Bosons at fillings 1, 2 and 10 of the lowest Landau level, with softened Coulomb repulsion and a contact force

Spinless bosons on the infinite plane are confined to the lowest Landau level, with ν particles per flux quantum. Lengths are in magnetic lengths. The Coulomb law is softened over a length 0.5. The pair potential is v(r) = 0.5 × 1/√(r² + 0.25), with transform v̂(k) = 0.5 × 2π exp(−0.5k)/k. A contact force adds the pseudopotential V₀ = 1. We bound ε, the least interaction energy per particle less the uniform mean field, in this projected model.

Bounds are rounded outwards: lower ones and their terms down, and upper ones (the trial states' energies) up. Gaps and percentages come from the printed numbers.

The guiding centres Rⱼ have a structure factor s = ⟨|Σⱼ exp(ik·Rⱼ)|²⟩/N ≥ 0, averaged over angles and without the mean density's peak. Write x = k² and [f] = ∫s f exp(−x/2) dx. A particle has on average aₘ = 2ν − 2(−1)ᵐ + [Lₘ] ≥ 0 partners of relative angular momentum m, with Laguerre's Lₘ(x). The statistics make aₘ = 0 for odd m. With U = 1 + v̂/(4π), ε = ε₀ + [U]/2, where ε₀ = −½∫U exp(−x/2) dx = −1.220, rounded down. Since s ≥ 0, any W ≤ U has [W] ≤ [U]. A certificate is a W whose moment the constraints bound from below. Interval arithmetic proves each inequality for all x > 0.

ν = 1.
W = −0.18L₁ + 0.02L₃ = −0.16 + 0.12x + 0.06x²/2 − 0.02x³/6 ≤ U

x | 0.5 | 1 | 2 | 4 | 7.4 | 10 | 15
U | 1.248 | 1.152 | 1.087 | 1.046 | 1.024 | 1.016 | 1.009
W | −0.093 | −0.013 | 0.173 | 0.587 | 1.020 | 0.707 | −2.860

So [W] = 0.32 + 0.32ν, and ε ≥ −1.220 + 0.320 = −0.900.

ν = 2. Use the same certificate.

So [W] = 0.32 + 0.32ν, and ε ≥ −1.220 + 0.480 = −0.740.

ν = 10. Use the same certificate.

So [W] = 0.32 + 0.32ν, and ε ≥ −1.220 + 1.760 = 0.540.

From above, a condensate with one vortex in each cell of area 2π has ε = νΣU(G²) exp(−G²/2), over nonzero reciprocal vectors. The triangular lattice's first shells, of six each, have G² = 4π/√3 times 1, 3 and 4, where U = 1.024, 1.005 and 1.003. The table sums all shells, unrounded.

State | ν = 1 | ν = 2 | ν = 10
triangular vortex lattice | 0.17 | 0.33 | 1.64
square vortex lattice | 0.19 | 0.38 | 1.86

Optimized lower bounds follow, first from the pair constraints up to a given m, and last with one group of them left out.

Constraints | ν = 1 | ν = 2 | ν = 10 | Time
s ≥ 0 alone | −1.22 | −1.22 | −1.22 | –
m ≤ 1 | −1.22 | −1.22 | −1.22 | 0.03 s
m ≤ 3 | −0.90 | −0.74 | 0.54 | 0.05 s
m ≤ 5 | −0.86 | −0.70 | 0.60 | 0.05 s
m ≤ 7 | −0.86 | −0.70 | 0.60 | 0.08 s
m ≤ 11 | −0.86 | −0.70 | 0.61 | 0.07 s
m ≤ 15 | −0.86 | −0.70 | 0.61 | 0.1 s
m ≤ 19 | −0.86 | −0.70 | 0.61 | 0.1 s
m ≤ 19 without the statistics' zeros | −1.22 | −1.22 | −1.22 | –
m ≤ 19 without aₘ ≥ 0 | −0.90 | −0.73 | 0.57 | –

With gaps relative to |ε₀|:
At ν = 1, −0.86 ≤ ε ≤ 0.17 (84%).
At ν = 2, −0.70 ≤ ε ≤ 0.33 (84%).
At ν = 10, 0.61 ≤ ε ≤ 1.64 (84%).

The first amplitudes at the relaxations' optima are uncertified, and 0 means under 0.0005.

m | 0 | 2 | 4 | 6
pseudopotential Vₘ | 1.34 | 0.163 | 0.120 | 0.0994
ν = 1: aₘ with pair constraints | 0.72 | 7.38 | 0 | 4.36
in the best trial state | 2.32 | 6.13 | 0 | 8.57
ν = 2: aₘ with pair constraints | 3.03 | 13.55 | 0 | 12.36
in the best trial state | 4.64 | 12.26 | 0 | 17.14
ν = 10: aₘ with pair constraints | 21.58 | 62.65 | 0 | 80.25
in the best trial state | 23.19 | 61.31 | 0 | 85.71